Ising network of six spins with a mode that reaches two spins

With Pauli matrices X, Y, Z, and no cut-off on the quanta, whose energy is the unit,
H = h + a†a + gV(a + a†), g = 1,
h = 0.25(X₁ + X₂ + X₃ + X₄ + X₅ + X₆) + Z₁Z₂ + Z₁Z₄ + Z₂Z₃ + Z₂Z₆ + Z₃Z₄ + Z₃Z₅ + Z₄Z₅ + Z₄Z₆ + Z₅Z₆,
V = Z₃ + Z₄.
Enclose the lowest energy E.

Bounds are rounded outwards (lower ones down, upper ones up). Gaps come from the printed numbers.

h has the lowest level −7.0937. With |A|² = A†A, dropping |a + gV|² leaves h − V² ≥ −7.452, where
V² = 2 + 2Z₃Z₄.
The bound ignores the commutators
C = [h, V] = −0.5i(Y₃ + Y₄),
D = [V, C] = −X₃ − X₄,
C†C = 0.5 + 0.5Y₃Y₄.

Eigenstates have ⟨[H, Va]⟩ = ⟨(C − V)a − gV²⟩ = 0. Adding cg times this and its adjoint turns the square into |a + g(1 − c)V − gcC|², and leaves h − g²[(1 + c²)V² − c(1 − c)D + c²C†C]. Its lowest level, a lower bound on E for any c, is at least −7.429 at c = 0.03, −7.420 at 0.05, −7.419 at 0.1, −7.450 at 0.15 and −7.513 at 0.2 (near the best of eleven values tried, 30 ms in all). For c = 0.1 the operator is
h − 1.01V² + 0.09D − 0.01C†C = −2.025 + 0.25(X₁ + X₂ + X₅ + X₆) + 0.16(X₃ + X₄) + Z₁Z₂ + Z₁Z₄ + Z₂Z₃ + Z₂Z₆ + Z₃Z₅ + Z₄Z₅ + Z₄Z₆ + Z₅Z₆ − 0.005Y₃Y₄ − 1.02Z₃Z₄.

The adiabatic bound works with the coordinate q = (a + a†)/2 instead. The zero-point energy of an oscillator of frequency κ gives a†a ≥ (1 − κ²)q² − (1 − κ)/2, and what is left can be minimized at each q. The lowest level of h + 2qV is concave in q, so it lies above its chords, and its slope is at most 4 in size. At q = 0, ±0.4, …, ±2.4 it is at least −7.094, −7.102, −7.153, −8.166, −9.744, −11.338, −12.934. With κ = 0.05 the worst piece is −3.368 − 3.985q + 0.9975q² − 0.475, at q ≈ 1.997, so E ≥ −7.824. A finer and wider grid gives −7.823 at κ = 0.05, and a coherent state at q = 2 gives E ≤ −7.337.

Ritz gives −7.098 with 1 quantum, −7.101 with 2, −7.106 with 4, −7.283 with 8 and −7.342193 with 16. From below, E ≥ x if every 64×64 pivot Fₙ = h + n − x − (n + 1)g²VFₙ₊₁⁻¹V is positive, where a completed square shows Fₙ ≥ n/2 for large n. With that and Ritz at 26 quanta, E is in [−7.3422039, −7.3422038] (0.2 s). Relative to the shift from h's level (≈ 0.249) the gaps are 44% (square), 31% (commutator) and 193% (adiabatic).

uncertified means | h | V² | D | C†C
lowest level at c = 0 | −4.50 | 2.95 | 0.90 | 0.46
at c = 0.1 | −3.95 | 3.48 | 0.63 | 0.47
Ritz state, with ⟨a†a⟩ ≈ 3.9 | −3.42 | 3.94 | 0.18 | 0.50

As g varies, with the lower bounds on the left:
g | square | commutator (c) | adiabatic (κ) | E | coherent state
0.25 | −7.096 | −7.095 (0.15) | −7.114 (0.96) | [−7.094, −7.093] | −7.093
0.5 | −7.102 | −7.097 (0.15) | −7.169 (0.85) | [−7.095, −7.094] | −7.093
0.75 | −7.121 | −7.102 (0.2) | −7.294 (0.6) | [−7.098, −7.097] | −7.093
1 | −7.452 | −7.419 (0.1) | −7.823 (0.05) | [−7.343, −7.342] | −7.337
1.5 | −12.336 | −12.335 (0.01) | −12.825 (0.05) | [−12.328, −12.327] | −12.326
2 | −19.329 | −19.328 (0.01) | −19.824 (0) | [−19.324, −19.323] | −19.323